Lowest energy at 10 flux quanta per cell in a rectangular lattice with plane group p2gg

A spinless charge in the infinite plane has H = (−i∇ − A)² + V, with

V = −0.3 C₁ + 0.2 C₂
C₁ = sin x sin 2y
C₂ = sin 2x sin y

The coordinates are the phases bᵢ·r of the cell's reciprocal basis, so ∇² = ∂x² + 0.75∂y², with energies in units of ħ²b₁²/2m. Reciprocal vectors G = (h, j) have integer entries, and |G|² = h² + 0.75j². Lengths are in units of 1/b₁. The field B = curl A is uniform, and B times the cell's area is 2π × 10. Bound the bottom E₀ of the spectrum.

Bounds are rounded outwards (lower ones down, upper ones up) unless marked ≈, and the factors exp(−X/2) and √(1 − exp(−X)) below are rounded up. Percentages come from the printed numbers.

The cell's area is 4π²/√0.75, so B ≈ 1.37832224, and without V the Landau levels are (2n + 1)B. Term by term V ≥ −(0.3×1 + 0.2×1) = −0.5, and subdividing the cell proves V ≥ v = −0.389. Hence E₀ ≥ B + v ≥ 0.989. By the diamagnetic inequality, E₀ is also at least its value with no field, which plane waves put above −0.008. To mix the two, let K = (−i∇ − A)² ≥ B and write H = 0.9K + (0.1K + V). The bracket is at least the bottom of −0.1∇² + V, which plane waves put above −0.078. So E₀ ≥ 0.9B − 0.078 ≥ 1.162, better than either.

Let P project on the lowest Landau level. It turns a wave exp(iG·r) into exp(−X/2) times a unitary, with X = |G|²/2B. These are the waves of V and V²:

wave | G² | sum of coefficients' sizes ≤ | X | exp(−X/2) ≤
C₁ | 4 | 1 | 1.451 | 0.485
C₂ | 4.75 | 1 | 1.723 | 0.423
C₃ = cos x cos y | 1.75 | 1 | 0.6348 | 0.729
C₄ = cos 2y | 3 | 1 | 1.088 | 0.581
C₅ = cos 2x | 4 | 1 | 1.45 | 0.485
C₆ = cos x cos 3y | 7.75 | 1 | 2.81 | 0.246
C₇ = cos 3x cos y | 9.75 | 1 | 3.54 | 0.171
C₈ = cos 4y | 12 | 1 | 4.35 | 0.114
C₉ = cos 3x cos 3y | 15.75 | 1 | 5.71 | 0.058
C₁₀ = cos 4x | 16 | 1 | 5.804 | 0.055
C₁₁ = cos 2x cos 4y | 16 | 1 | 5.804 | 0.055
C₁₂ = cos 4x cos 2y | 19 | 1 | 6.89 | 0.032

So ‖PVP‖ ≤ 0.3×0.485 + 0.2×0.423 = 0.2301. Each wave leaks out of the level with amplitude √(1 − exp(−X)), so the squared coupling to higher levels is at most (0.3×0.876 + 0.2×0.907)² ≤ 0.1974. It's also at most ‖PV²P‖, and
V² = 0.0325 − 0.03 C₃ − 0.01 C₄ − 0.0225 C₅ + 0.03 C₆ + 0.03 C₇ − 0.0225 C₈ − 0.03 C₉ − 0.01 C₁₀ + 0.0225 C₁₁ + 0.01 C₁₂
makes that at most 0.0325 + 0.03×0.729 + 0.01×0.581 + 0.0225×0.485 + 0.03×0.246 + 0.03×0.171 + 0.0225×0.114 + 0.03×0.058 + 0.01×0.055 + 0.0225×0.055 + 0.01×0.032 ≤ 0.0901. The two blocks of H are at least B − 0.2301 ≥ 1.1482 and 3B + v ≥ 3.7459. The 2×2 matrix with that diagonal and squared coupling 0.0901 gives E₀ ≥ 1.113, which is no improvement. From above, the level's Gaussian state damps each wave by exp(−X). Centred at (1/3, 4/3)π, where C₁ ≈ 0.75 and C₂ ≈ −0.75, it gives E₀ ≤ 1.299.

The unitaries for (1, 0) and (0, 1) commute up to exp(±2πi × 1/10), so they reduce to 10×10 clock and shift matrices, times phases exp(iθ₁) and exp(iθ₂). Now let P keep N levels. At each θ, Ritz's method gives an upper bound. Any E < (2N + 1)B + v is a lower one if no eigenvalue falls below it on subtracting [PV²P − (PVP)²]/[(2N + 1)B + v − E] (Schur). The best state's energy is stationary in θ, so a grid of half-spacing δ misses it by at most ½Σ|V(G)|(|h| + |j|)²δ² ≈ 2.25δ², an allowance that the lower bounds include.

N | (2N + 1)B + v | E₀ ≥ | E₀ ≤ | width/(B − E₀) | allowance for θ | time
1 | 3.75 | 1.2576 | 1.2676 | 8.6% | 7.6×10⁻⁵ | 0.3 s
2 | 6.50 | 1.2612 | 1.2644 | 2.8% | 7.6×10⁻⁵ | 0.3 s
4 | 12.02 | 1.26214 | 1.26232 | 0.15% | 8.5×10⁻⁶ | 1.4 s
8 | 23.04 | 1.2621586 | 1.2621677 | 0.0078% | 8.5×10⁻⁶ | 6.3 s

So 1.2621586 ≤ E₀ ≤ 1.2621677, and the lattice lowers the energy by between 0.1161545 and 0.1161637. The lowest level's upper bound alone finds 95% of the proved 0.1161545. At other fields:

flux quanta | B | E₀ | B − E₀
0 | 0 | [−0.008, −0.007] | [0.007, 0.008]
5 | 0.6892 | [0.621, 0.622] | [0.067, 0.069]
10 | 1.37832224 | [1.2621586, 1.2621677] | [0.1161545, 0.1161637]
20 | 2.7566 | [2.566, 2.567] | [0.189, 0.191]